Bounds on the spin states of two spin-1/2 ions bridged by a radical ligand

The cluster has five orbitals and three electrons, with model parameters in eV:
- ions A and B: orbitals d₁ and d₂ at ε = −0.5, with d₁ raised by 0.5; U = 3, J = 0.5
- ligand L: orbital π at ε = −0.5; U = 3
Each atom has Σ εᵢnᵢ + U Σ nᵢ↑nᵢ↓, plus Kanamori's (U − 5J/2)nᵢnⱼ − 2J Sᵢ·Sⱼ + J(c†ᵢ↑c†ᵢ↓cⱼ↓cⱼ↑ + h.c.) for each pair of its orbitals. The hopping −t Σσ (c†ᵢσ cⱼσ + h.c.) has t = 0.2 for A(d₁)–L(π) and B(d₁)–L(π); t = 0.1 for A(d₁)–B(d₁).

E(S) is this finite model's lowest energy with total spin S, measured from −1.5 eV, the rounded minimum without hopping. Which spin is lowest, and how much of the Hilbert space does a proof need?

Bounds are rounded outwards (lower ones down, upper ones up, after a tiny safety margin that can shift even round values). Unless stated otherwise, differences and percentages come from the printed numbers, and those marked ≤ are rounded up.

Write n(s) for an atom with n electrons and spin s. The atomic multiplets used below are
- A and B: 1(1/2) at −0.5; 2(1) at 1; 2(0) at 2
- L: 0(0) at 0; 1(1/2) at −0.5

Sort the states of spin S into classes by the multiplet on each atom, merging classes that differ by a symmetry of the bond pattern. If a state's parts have lengths xₖ, then ⟨H⟩ ≥ Σ fₖxₖ² − 2Σ τₖₗxₖxₗ, where fₖ is class k's atomic energy and τₖₗ, for l < k, is the norm of the hopping between two classes. So this comparison matrix's lowest eigenvalue bounds E(S) from below. H also conserves the parity of the electron count in each of {A(d₁), L(π), B(d₁)}, A(d₂) and B(d₂), so each parity sector can have its own matrix, and E(S) is at least the least of their bounds. Numerically a lowest state lies in (odd, odd, odd) for S = 1/2 and 3/2. There the matrix has three classes for S = 1/2 and two classes for S = 3/2. Hopping within a class lowers f by the amount shown.

class | A L B | f | τ to earlier rows, S = 1/2 | τ to earlier rows, S = 3/2 | x² at the bound, S = 3/2 | true weight
1 | 1(1/2) 1(1/2) 1(1/2) | 0 | – | – | 0.979 | 0.979
2 | 2(1) 0(0) 1(1/2) | 2 | 0.245 to 1, 0.0500 within | 0.283 to 1, 0.100 within | 0.021 | 0.021
3 | 2(0) 0(0) 1(1/2) | 3 | 0.245 to 1, 0.0866 to 2, 0.0500 within | no such state | – | –

With their entries unrounded, the matrices' lowest eigenvalues are at least −0.05176 and −0.04122. Next, keep all states below a cut in f. Alone they give an upper bound. Keeping their coupling to the rest, whose own block is replaced by floors from its comparison matrix, gives a lower bound. For S = 3/2 the cuts keep 3, 10 and 10 of 10 states. The last row is a verified diagonalization, and the others took 0.1 s in all.

method | E(1/2) | E(3/2)
classes by charge alone | ≥ −0.1304 | ≥ −0.0493
classes by multiplet | ≥ −0.0518 | ≥ −0.0413
classes by multiplet and parity | ≥ −0.0518 | ≥ −0.0413
cut at 1 eV | [−0.0381, 0.0001] | [−0.0413, 0.0001]
cut at 3 eV | [−0.0380, −0.0302] | [−0.0413, −0.0412]
cut at 6 eV | [−0.0377, −0.0376] | [−0.0413, −0.0412]
all states | [−0.03769, −0.03768] | [−0.04122, −0.04121]

For S = 3/2 the multiplet bound in the sector shown is tight to 10⁻⁶ eV before rounding. The ground state is a quartet, and the doublet is 3.52 to 3.54 meV higher. Given its upper bound, the rows down to the cut at 1 eV already exclude the other spin shown. Comparing the bounds by multiplet and parity with each other would wrongly favour S = 1/2.

With every hopping scaled, the bound by multiplet and parity and a numerical eigenvector give these brackets.

factor | E(1/2) | E(3/2) | width/|E(3/2)|
0.25 | [−0.00317, −0.00231] | [−0.00253, −0.00252] | –
0.5 | [−0.0128, −0.0093] | [−0.01021, −0.01020] | ≤0.10%
1.5 | [−0.117, −0.084] | [−0.09266, −0.09265] | ≤0.02%
2 | [−0.205, −0.149] | [−0.16302, −0.16301] | ≤0.01%